Consistent marginals for the spin-1 XXZ J₁–J₂ chain with single-ion anisotropy and a field along x

Each site n ∈ ℤ has a spin Sₙ of length 1 (ħ = 1), and

H = Σₙ [SˣₙSˣₙ₊₁ + SʸₙSʸₙ₊₁ + 2 SᶻₙSᶻₙ₊₁ + 0.5 (SˣₙSˣₙ₊₂ + SʸₙSʸₙ₊₂) + SᶻₙSᶻₙ₊₂ − 0.5 (Sᶻₙ)² − Sˣₙ].

Bound the ground-state energy per site, e, by requiring a cluster's density matrix to look translation invariant.

Gaps and percentages come from the printed, rounded numbers, unless stated otherwise.

On S₁…S₄, sharing each term equally among its copies gives

K = (1/3) (Sˣ₁Sˣ₂ + Sʸ₁Sʸ₂ + Sˣ₂Sˣ₃ + Sʸ₂Sʸ₃ + Sˣ₃Sˣ₄ + Sʸ₃Sʸ₄) + (2/3) (Sᶻ₁Sᶻ₂ + Sᶻ₂Sᶻ₃ + Sᶻ₃Sᶻ₄) + (1/4) (Sˣ₁Sˣ₃ + Sʸ₁Sʸ₃ + Sˣ₂Sˣ₄ + Sʸ₂Sʸ₄) + (1/2) (Sᶻ₁Sᶻ₃ + Sᶻ₂Sᶻ₄) − (1/8) [(Sᶻ₁)² + (Sᶻ₂)² + (Sᶻ₃)² + (Sᶻ₄)²] − (1/4) (Sˣ₁ + Sˣ₂ + Sˣ₃ + Sˣ₄),

whose translates add up to H. The lowest of the 81 levels of K is −2.4772. So e ≥ −2.478 (bounds are verified and rounded outwards). Averaged over translations, the true state has the same reduced density matrix (marginal) on S₁S₂S₃ and S₂S₃S₄, and minimizing ⟨K⟩ under that condition raises the bound to −2.039. To see what matters, each row below requires one more operator to have the same mean on all its copies in the cluster. Each was picked for its gain and simplicity, from up to 13 tried at that step.

operator | copies' means in the previous optimal density matrix | e ≥ | part of the full gain so far | lost if only this row is dropped (from unrounded values)
SᶻₙSᶻₙ₊₁ | −0.87, 0.77, −0.87 | −2.253 | 51% | 84%
Sˣₙ | 0.64, −0.16, −0.16, 0.64 | −2.137 | 78% | 4%
(Sˣₙ)²(Sˣₙ₊₁)² | 0.44, 0.35, 0.44 | −2.125 | 80% | 9%
(Sˣₙ)² | 0.55, 0.68, 0.68, 0.55 | −2.100 | 86% | 6%
Sˣₙ(Sˣₙ₊₁)² | 0.07, 0.14, 0.02 | −2.091 | 88% | 2%

The multipliers of these conditions add terms that cancel between translates. Rounded, they give the certificate

K′ = 0.34 (Sˣ₁Sˣ₂ + Sʸ₁Sʸ₂) + 0.32 (Sˣ₂Sˣ₃ + Sʸ₂Sʸ₃) + 0.34 (Sˣ₃Sˣ₄ + Sʸ₃Sʸ₄) + 0.48 Sᶻ₁Sᶻ₂ + 1.04 Sᶻ₂Sᶻ₃ + 0.48 Sᶻ₃Sᶻ₄ + 0.25 (Sˣ₁Sˣ₃ + Sʸ₁Sʸ₃) + 0.25 (Sˣ₂Sˣ₄ + Sʸ₂Sʸ₄) + 0.5 Sᶻ₁Sᶻ₃ + 0.5 Sᶻ₂Sᶻ₄ − 0.12 (Sᶻ₁)² − 0.13 (Sᶻ₂)² − 0.13 (Sᶻ₃)² − 0.12 (Sᶻ₄)² − 0.12 Sˣ₁ − 0.44 Sˣ₂ − 0.26 Sˣ₃ − 0.18 Sˣ₄ + 0.2 (Sˣ₁)²(Sˣ₂)² − 0.52 (Sˣ₂)²(Sˣ₃)² + 0.32 (Sˣ₃)²(Sˣ₄)² − 0.12 (Sˣ₁)² + 0.26 (Sˣ₂)² + 0.02 (Sˣ₃)² − 0.16 (Sˣ₄)² − 0.04 Sˣ₁(Sˣ₂)² + 0.16 Sˣ₂(Sˣ₃)² − 0.12 Sˣ₃(Sˣ₄)².

The lowest of the 81 levels of K′ is −2.1067. So e ≥ −2.107. The last row's −2.091 uses the multipliers before rounding, and the full −2.039 uses all the conditions, in separate certificates.

Matrix-product states of bond dimension χ give e ≤ −1.909 (χ = 2), −1.929 (χ = 4), −1.937 (χ = 8), −1.941 (χ = 16) and −1.944 (χ = 32). The best product state found has −1.775, so the correlation energy is about 0.169. The table's three lower bounds impose no condition, equal means for the terms of H, and equal marginals. The gap from the third to −1.944 is given relative to the correlation energy.

cluster | states | no condition | terms of H | marginals | gap | time
S₁S₂S₃ | 27 | −7/3 | −7/3 | −7/3 | 230% | 0.02 s
S₁…S₄ | 81 | −2.478 | −2.099 | −2.039 | 56% | 0.1 s

Hence −2.039 ≤ e ≤ −1.944. The lower bound comes from the marginals on S₁…S₄, by a separate certificate that is not printed. On S₁…S₄, operators outside H close 39% of the gap left at −2.099.

uncertified mean (a selection) | optimum on 4 spins | trial state
SˣₙSˣₙ₊₁ + SʸₙSʸₙ₊₁ | −0.433 | −0.536
SᶻₙSᶻₙ₊₁ | −0.331 | −0.468
SˣₙSˣₙ₊₂ + SʸₙSʸₙ₊₂ | −0.301 | −0.040
SᶻₙSᶻₙ₊₂ | −0.260 | 0.035
(Sᶻₙ)² | 0.753 | 0.763
Sˣₙ | 0.157 | 0.106
(Sˣₙ)²(Sˣₙ₊₁)² | 0.353 | 0.364
(Sˣₙ)² | 0.611 | 0.610

The optimum has entropy 2.21 bits on S₁…S₄ but 2.80 on S₁S₂S₃, a drop that no translation-invariant state can have.

With coefficient g on O = Sˣₙ, equal marginals within S₁…S₄ and freshly optimized trial states with χ ≤ 16 give:

g | e ≥ | e ≤ | product state | gap | ⟨O⟩ at the optimum | in the trial state
−0.25 | −1.994 | −1.912 | −1.615 | 28% | 0.005 | 0.006
−0.5 | −1.996 | −1.915 | −1.659 | 32% | 0.017 | 0.016
−1 | −2.039 | −1.941 | −1.775 | 59% | 0.157 | 0.104
−1.5 | −2.140 | −2.052 | −1.924 | 69% | 0.240 | 0.271
−2 | −2.277 | −2.208 | −2.106 | 68% | 0.299 | 0.351